Ground state of 4 logarithmic charges on the interval (−1, 3) beside 3 fixed charges

4 classical unit charges move on the interval (−1, 3), with the pair energy −ln|x − x′|. Each also has the energy U(x) = −5 ln|x + 1| − ln|x| − (1/2) ln|x − 3|, from a charge 5 fixed at −1, a charge 1 fixed at 0 and a charge 1/2 fixed at 3. Find the lowest energy E₀, and how many charges lie on each side of 0.

Bounds, including the cost of any other n, are rounded outwards (lower ones down, upper ones up). Gaps come from the printed bounds.

With the order fixed, and the number n of charges left of 0, every term is convex, so the energy lies above its tangent plane and a stationary point is that sector's minimum. Following Stieltjes, let y = Π(x − x_i). The force on x_i from the other mobile charges is y″/(2y′), and must equal U′ = −5/(x + 1) − 1/x − (1/2)/(x − 3). So (x³ − 2x² − 3x)y″ + (13x² − 33x − 6)y′ vanishes at all 4 zeros of y, and is a multiple of y. The leading power fixes the factor as 64x + λ, with λ still free.

Moving 64xy to the left leaves a tridiagonal eigenvalue problem for λ:
1 ↦ −64x
x ↦ −51x² − 33x − 6
x² ↦ −36x³ − 70x² − 18x
x³ ↦ −19x⁴ − 111x³ − 36x²
x⁴ ↦ −156x⁴ − 60x³
The leading minors of λ minus this matrix, by the three-term recursion, are
λ
λ² + 33λ − 384
λ³ + 103λ² + 1008λ − 26880
λ⁴ + 214λ³ + 11145λ² + 42240λ − 2486016
λ⁵ + 370λ⁴ + 43389λ³ + 1663440λ² + 2954304λ − 357175296

The last has 5 real roots. Each gives a y with a different n, as isolating its zeros in interval arithmetic shows, so every sector is covered. Σx and E use the unrounded zeros.
λ | Σx | zeros | n | E, at least
−177.32 | −1.122 | −0.555, −0.343, −0.171, −0.053 | 4 | 19.6809
−117.394 | 2.032 | −0.469, −0.237, −0.074, 2.811 | 3 | 1.8836
−65.387 | 4.769 | −0.356, −0.113, 2.357, 2.881 | 2 | −10.7389
−21.888 | 7.059 | −0.203, 1.831, 2.522, 2.908 | 1 | −18.8799
11.989 | 8.842 | 1.28, 2.041, 2.598, 2.922 | 0 | −23.083092
Each sector attains its E, so −23.083092 ≤ E₀ ≤ −23.083091, with n = 0. Any other n costs at least 4.2 more. For n = 0, y ≈ x⁴ − 8.842x³ + 28.54x² − 39.64x + 19.84.

Cluster bounds, for comparison. Averaging over all subsets of m charges, E is 12/(m(m − 1)) times the mean energy of a subset in the weaker field tU, with t = (m − 1)/3. The same equation gives a subset's minimum. The last column is the gap per pair, relative to the unit coupling.
m | t | best positions | minimum | factor | lower bound | gap
2 | 1/3 | 1.547, 2.872 | −4.31265 | 6 | −25.876 | 47%
3 | 2/3 | 1.376, 2.349, 2.906 | −11.99172 | 2 | −23.984 | 15%